Bose–Hubbard model on the square lattice at filling 3/2

Each site of the infinite square lattice holds any number of bosons, n = b†b. A site has 4 neighbours.
H = −Σ_⟨ij⟩ K_ij + Σ u_i, with K_ij = b_i†b_j + h.c. and u = 30n(n − 1).
Bound e, the lowest energy per site at mean density ⟨n⟩ = 3/2.

Bounds and percentage ranges are rounded outwards (lower ends down, upper ends up). Gaps and other percentages come from the printed numbers.

Anderson's bound writes H as a sum of overlapping cluster Hamiltonians h, each at least its lowest level. A chemical potential handles the density: replacing u by v = u − 53n shifts e by −79.5. Each h conserves N = Σ n, so small N can be diagonalized (levels at or near the minimum are rounded down, to certified floors). For the tail of large N, h is bounded by a sum of one-site floors, since ±K_ij ≤ n_i + n_j.
A bond has h = −K₁₂ + ¼(v₁ + v₂). On |2, 1⟩, |3, 0⟩ (symmetrized) it is [−107/4, −√3; −√3, 21/4]. For N = 0…4 the lowest levels are 0, −14.25, −26.762, −26.8435, −23.764. For whole n the floor is 7.5n² − 21.75n ≥ 20n − 57.75 on each end, so h ≥ 20N − 115.5, which is at least −15.5 from N = 5 on. So e ≥ 79.5 + 2 × (−26.8435) ≥ 25.813.

For the star of bonds around a site, let h be 0.54u − 32n at the centre, plus the mean of 0.46u − 27.3n − 2K over its 4 neighbours. For N = 0…10 the lowest levels are 0, −32.04, −39.164, −46.14, −52.972, −59.649, −61.272, −61.762, −61.7746, −61.309, −59.662. For whole n the floor is 16.2n² − 50.2n ≥ 5n − 45.6 on the centre and 3.45n² − 10.775n ≥ 5n − 17.75 on each of 4 tips, so h ≥ 5N − 116.6, which is at least −61.6 from N = 11 on. The stars add up to H with u replaced by u − 59.3n, so e ≥ 88.95 − 61.7746 ≥ 27.175.

Trial states bound e from above. The best Gutzwiller product of one-site states that was found has probabilities P(0), P(1), … ≈ 0.001, 0.501, 0.494, 0.004, <0.001, … with |⟨b⟩| = 0.80. From its unrounded amplitudes, on-site energy 30.2908 and hopping −2.5717 give e ≤ 27.720. Products of clusters of 2 sites, holding 1/4 of the bonds, give 27.671. Those of 4 sites, holding 1/2 of the bonds, give 27.618.

In the table, a cluster's bonds first have equal weights within a class, each with its share of its ends. Then each u, n and bond gets its own weight. The chemical potential is optimized for every entry. Sectors up to the listed N are certified one by one, on symmetric states, which hold the lowest level by Perron–Frobenius. A double star is a bond and every bond that touches it. Gaps from the reweighted bounds to 27.618 are relative to T = 2.68, the size of the hopping energy in the cluster product.
clusters | sites | N ≤ | states in the largest sector | e ≥ (equal) | e ≥ (reweighted) | gap | seconds
bonds | 2 | 24 | 13 | 25.813 | 25.813 | 67% | 0.06
4-rings | 4 | 10 | 47 | 26.855 | 26.855 | 28% | 0.05
stars | 5 | 13 | 194 | 27.180 | 27.181 | 16% | 0.2
two 4-rings on one bond | 6 | 15 | 3936 | 27.089 | 27.149 | 18% | 0.9
double stars | 8 | 19 | 20449 | 27.222 | 27.273 | 13% | 6

Once averaged over the lattice's symmetries, a state has the same ⟨n⟩, ⟨u⟩ and ⟨K⟩ throughout each class, and reweighting exploits that. The optimum of the equally weighted double stars has these uncertified averages:
part | averages | its best share of the class's u or K
α: 2 sites of degree 4 | ⟨n⟩ = 1.50, ⟨u⟩ = 30.344 | 0.67
β: 6 sites of degree 1 | ⟨n⟩ = 1.50, ⟨u⟩ = 30.284 | 0.33
1 bond α–α | ⟨K⟩ = 1.21 | 0.28
6 bonds α–β | ⟨K⟩ = 1.61 | 0.72
After reweighting, ⟨u⟩ = 30.319 on sites and ⟨K⟩ = 1.52 on bonds. Leaving the weights of n, of u or of the bonds unoptimized gives 27.265, 27.264 or 27.223. With all weights free, also making equivalent sites agree on every P(n) up to n = 5 adds nothing visible. At the reweighted optimum (27.273) the 8-site cluster has N = 12, and P(n) ≈ 0.002, 0.500, 0.494, 0.004, <0.001, … on a site of degree 4, against 0.001, 0.501, 0.494, 0.004, <0.001, … in the cluster product. Thus 27.273 ≤ e ≤ 27.618, and the Gutzwiller bound is too high by 3.8% to 17% of T.

With the hopping scaled by s, using reweighted stars:
s | e ≥ | Gutzwiller e ≤ | its largest |⟨b⟩|
1/4 | 29.362 | 29.484 | 0.73
1/2 | 28.677 | 28.932 | 0.75
3/4 | 27.949 | 28.344 | 0.78
5/4 | 26.376 | 27.058 | 0.82
3/2 | 25.536 | 26.360 | 0.85
2 | 23.760 | 24.857 | 0.89
As e is concave in s, the true hopping energy at s = 1 is at least (23.76 − 27.618)/1 = −3.858 and at most (27.618 − 29.362)/0.75 < −2.325.